The best shape of cluster for the spinless t–V model on the triangular tube at n = 1/2

Spinless fermions move on an infinite one-dimensional lattice with sites A, B and C in each cell. Each cell's bonds, with the far end's cell offset in brackets, are of two types:
  α (legs): A–A(1), B–B(1), C–C(1), with t = 1
  β (rungs): A–B, A–C, B–C, with t = 2
Each site has four bonds.

  H = Σ_bonds [−t T_ij + V q_i q_j],

with T_ij = c†_i c_j + h.c. and q_i = n_i − ½. Here V = 1. There are n = 1/2 fermions per site, or 3/2 per cell, and e is the ground-state energy per site.

Which of these clusters of six sites gives the highest lower bound on e? Sites are named by position, so B1 is site B of cell 1.
  (a) A0 B0 A1 A2 A3 A4
  (b) A0 B0 A1 A2 A3 B3
  (c) A0 A1 B1 A2 C2 A3
  (d) A0 A1 B1 C1 A2 A3
  (e) A0 B0 A1 B1 A2 B2
  (f) A0 B0 C0 A1 B1 A2
  (g) A0 B0 A1 B1 C1 A2
  (h) A0 B0 A1 B1 C1 C2
  (i) A0 B0 C0 A1 B1 C1

Bounds are rounded outwards (lower ones down, upper ones up), and a tiny safety margin can shift even round values. Gaps come from the printed numbers.

Averaging a ground state over the lattice's symmetries keeps its energy and gives equivalent terms equal means. All sites are equivalent. So if a cluster operator h has the same total coefficient, for each type of term, as one cell of H − μ Σ q_i, then 3e = ⟨h⟩, which is at least the lowest level λ of h over all sectors of particle number. Each bound has its own best μ, and a cluster's means refer to a mixture of the lowest states of h with the right density. A cell has three α bonds and three β bonds, so with the sites numbered as listed, equal weights are:
cluster | bonds | shape | weight of a bond (α, β) | of a site
(a) | α 13 34 45 56, β 12 | path | 3/4, 3 | 1/2
(b) | α 13 34 45, β 12 56 | path | 1, 3/2 | 1/2
(c) | α 12 24 46, β 23 45 | tree | 1, 3/2 | 1/2
(d) | α 12 25 56, β 23 24 34 | triangle, three dangling sites | 1, 1 | 1/2
(e) | α 13 24 35 46, β 12 34 56 | two 4-rings | 3/4, 1 | 1/2
(f) | α 14 25 46, β 12 13 23 45 | triangle, 4-ring, one dangling site | 1, 3/4 | 1/2
(g) | α 13 24 36, β 12 34 35 45 | triangle, 4-ring, one dangling site | 1, 3/4 | 1/2
(h) | α 13 24 56, β 12 34 35 45 | triangle, 4-ring, one dangling site | 1, 3/4 | 1/2
(i) | α 14 25 36, β 12 13 23 45 46 56 | two triangles, three 4-rings | 1, 1/2 | 1/2

Upper bounds come from trial states. Uncorrelated sites, filled at random, have energy 0. A Hartree–Fock state with about equal densities on all sites gives e ≤ −1.3851. Matrix-product states of bond dimension 16, 40 and 100 give e ≤ −1.3895, −1.3930 and −1.3937. A gap is the distance from a lower bound to −1.3937, relative to the energy 1.3937 gained over the uncorrelated sites.

Each bound is at its best μ. N lists the particle numbers in one optimal mixture, with uncertified probabilities.
cluster | equal weights | optimized weights | gap | N | seconds
(a) | −2.9406 | −2.5001 | 79% | 1 (0.02), 2 (0.17), 3 (0.62), 4 (0.17), 5 (0.02) | 0.1
(b) | −2.7424 | −2.5001 | 79% | 2 (0.143), 3 (0.714), 4 (0.143) | <0.1
(c) | −2.3827 | −2.3674 | 70% | 3 | <0.1
(d) | −2.0208 | −1.6338 | 17% | 2 (0.25), 3 (0.50), 4 (0.25) | <0.1
(e) | −2.2620 | −2.2588 | 62% | 3 | <0.1
(f) | −1.8486 | −1.6318 | 17% | 3 (0.996), others (0.004) | 0.1
(g) | −1.8668 | −1.6293 | 17% | 3 | 0.1
(h) | −1.8219 | −1.5987 | 15% | 2 (0.103), 3 (0.793), 4 (0.104) | <0.1
(i) | −1.4642 | −1.4642 | 5.1% | 3 | <0.1

Cluster (i) is best either way. Reweighting helps (a) most, by 0.4405.

The weights of (b), at μ = 0, round to
  h = −3(T_13 + T_45)/2 − 6(T_12 + T_56)/2 + 3(q_1 q_3 + q_4 q_5)/2 + 3(q_1 q_2 + q_5 q_6)/2.
With 0, 1, 2, … fermions the lowest levels are about 1.50, −3.00, −7.500, −7.500, −7.500, −3.00, 1.50. The proved minimum gives e ≥ −7.5001/3 ≥ −2.5001.

The weights of (h), at μ = 0.47, round to
  h = −2.67(T_13 + T_24)/2 − 0.33 T_56 − 1.38 T_12 − 2.22 T_34 − 2.4(T_35 + T_45)/2 + 2.15(q_1 q_3 + q_2 q_4)/2 + 0.85 q_5 q_6 − 0.9 q_1 q_2 + q_3 q_4 + 2.9(q_3 q_5 + q_4 q_5)/2 + 0.77(q_1 + q_2)/2 − 1.6(q_3 + q_4)/2 − 0.57 q_5 − 0.01 q_6.
The levels are about 2.20, −3.76, −4.797, −4.797, −4.796, −3.21, 0.79. The proved minimum gives e ≥ −4.7975/3 ≥ −1.5992. A separate certificate, not shown, has less rounded coefficients, and its own minimum over all particle numbers gives −1.5987.

For (i) the weights, at μ = 0, round to
  h = −3(T_14 + T_25 + T_36)/3 − 6(T_12 + T_13 + T_23 + T_45 + T_46 + T_56)/6 + 3(q_1 q_4 + q_2 q_5 + q_3 q_6)/3 + 3(q_1 q_2 + q_1 q_3 + q_2 q_3 + q_4 q_5 + q_4 q_6 + q_5 q_6)/6.
The levels are about 1.50, −2.50, −4.20, −4.392, −4.27, −1.50, 1.50. The proved minimum gives e ≥ −4.3924/3 ≥ −1.4642.

The gap 0.0705 of (i) splits among the terms of H by the difference of their uncertified means:
term | coefficient per site | mean in the bound | in the best trial state | part of the gap
T_ij on α bonds | −1 | 0.3333 | 0.2961 | 0.0372
T_ij on β bonds | −2 | 0.4897 | 0.4976 | −0.0158
q_i q_j on α bonds | 1 | −0.0680 | −0.0339 | 0.0341
q_i q_j on β bonds | 1 | −0.0833 | −0.0684 | 0.0149
These approximate parts add up to 0.0704.

Two shapes can share H, each adding its own λ. Pairing (i) with (a), (b), (c), (d), (e), (f), (g) or (h) gains nothing at this precision.

Result: −1.4642 ≤ e ≤ −1.3937, a gap of 5.1%. The lower bound comes from cluster (i), as worked above.

With V tripled, the optimized bounds become (a) −3.1085, (b) −3.1085, (c) −2.9242, (d) −1.9659, (e) −2.8368, (f) −1.9641, (g) −1.9260, (h) −1.9808 and (i) −1.8483, so the lead is unchanged.